Casimir inequalities for the spin-3/2 Heisenberg J₁–J₃ chain

Each site n ∈ ℤ has a spin Sₙ of length 3/2 (ħ = 1), and

H = Σₙ [4 Sₙ·Sₙ₊₁ + 3 Sₙ·Sₙ₊₃].

Bound the ground-state energy per site, e, in exact rationals by adding angular momenta.

Bounds are rounded outwards (lower ones down, upper ones up). The gap and percentages come from the printed bounds, and the one after “at most” is rounded up.

Averaged over n, let x = ⟨Sₙ·Sₙ₊₁⟩ and y = ⟨Sₙ·Sₙ₊₃⟩, so that e = 4x + 3y. A block here is two groups of spins, with one coupling inside each and one between them. The pairs in a group of total length A add up to [A(A + 1) − Σs(s + 1)]/2, and groups of lengths A ≥ B have a scalar product in [−B(A + 1), AB]. A block's lowest level is a linear inequality on the means, and a linear program combines these.

Single bonds give x ≥ −15/4 and y ≥ −15/4, so e ≥ −15 − 45/4 = −105/4 = −26.25.

Blocks of three spins:
- S₂·(S₁ + S₃) ≥ −3/2×(3 + 1), so x ≥ −3 (the last optimum had −15/4).
- S₁·(S₂ + S₄) ≥ −3/2×(3 + 1), so x + y ≥ −6 (was −15/2).
Then e = x + 3(x + y) ≥ −3 − 18 = −21. An optimal point is x = −3, y = −3.

Blocks of four spins:
- S₂·(S₁ + S₃ + S₅) ≥ −3/2×(9/2 + 1), so 2x + y ≥ −33/4 (was −9).
- S₄·(S₁ + S₃ + S₇) ≥ −3/2×(9/2 + 1), so x + 2y ≥ −33/4 (was −9).
Then e = (5/3)(2x + y) + (2/3)(x + 2y) ≥ −55/4 − 11/2 = −77/4 = −19.25. An optimal point is x = −11/4, y = −11/4.

Blocks of five spins:
- S₄·(S₁ + S₃ + S₅ + S₇) ≥ −3/2×(6 + 1), so x + y ≥ −21/4 (was −11/2).
Then e = 2(x + y) + (2x + y) ≥ −21/2 − 33/4 = −75/4 = −18.75. An optimal point is x = −3, y = −9/4. Such blocks of six gain nothing in x and y alone.

All two-group blocks of up to six among seven consecutive spins, with 6 unknowns, stay at −75/4.

From above, take products of blocks in which two groups at full length are coupled to their least total spin. The projection theorem gives the moments, and a bond between blocks has their product. Periods of 1, 2, 3, 4 and 6 sites were searched.
- Single spins, repeated every two sites: point S₁ up and S₂ down. Then x = −9/4 and y = −9/4, so e ≤ −63/4 = −15.75.
- Pairs: nothing lower was found.
- Up to four spins: nothing lower was found.

Numerically, locally translation-invariant density matrices on 5 spins certify e ≥ −19.342 (0.3 s), and a matrix-product state of bond dimension 32 certifies e ≤ −17.721 (0.8 s). The gap between the rational bounds −75/4 and −63/4 is 3.00, about 17% of |e| ≈ 17.721. By the numerical bounds, the rational lower bound's own error is at most 35% of that gap.

The matrix-product state has x = −2.627 and y = −2.404 (uncertified). Its excess over −75/4, which includes its own error, is the sum of each inequality's slack times its multiplier:

inequality | slack | multiplier | product
x + y ≥ −21/4 | 0.219 | 2 | 0.438
2x + y ≥ −33/4 | 0.592 | 1 | 0.592

These products, from the rounded means, add up to 1.030.

With coupling J on the y bonds, e = 4x + Jy. Other blocks then matter too:
- S₄·(S₁ + S₇) ≥ −3/2×(3 + 1), so y ≥ −3.

J | optimal x, y | e ≥
0 to 4 | −3, −9/4 | −12 − (9/4)J
4 to 16 | −9/4, −3 | −9 − 3J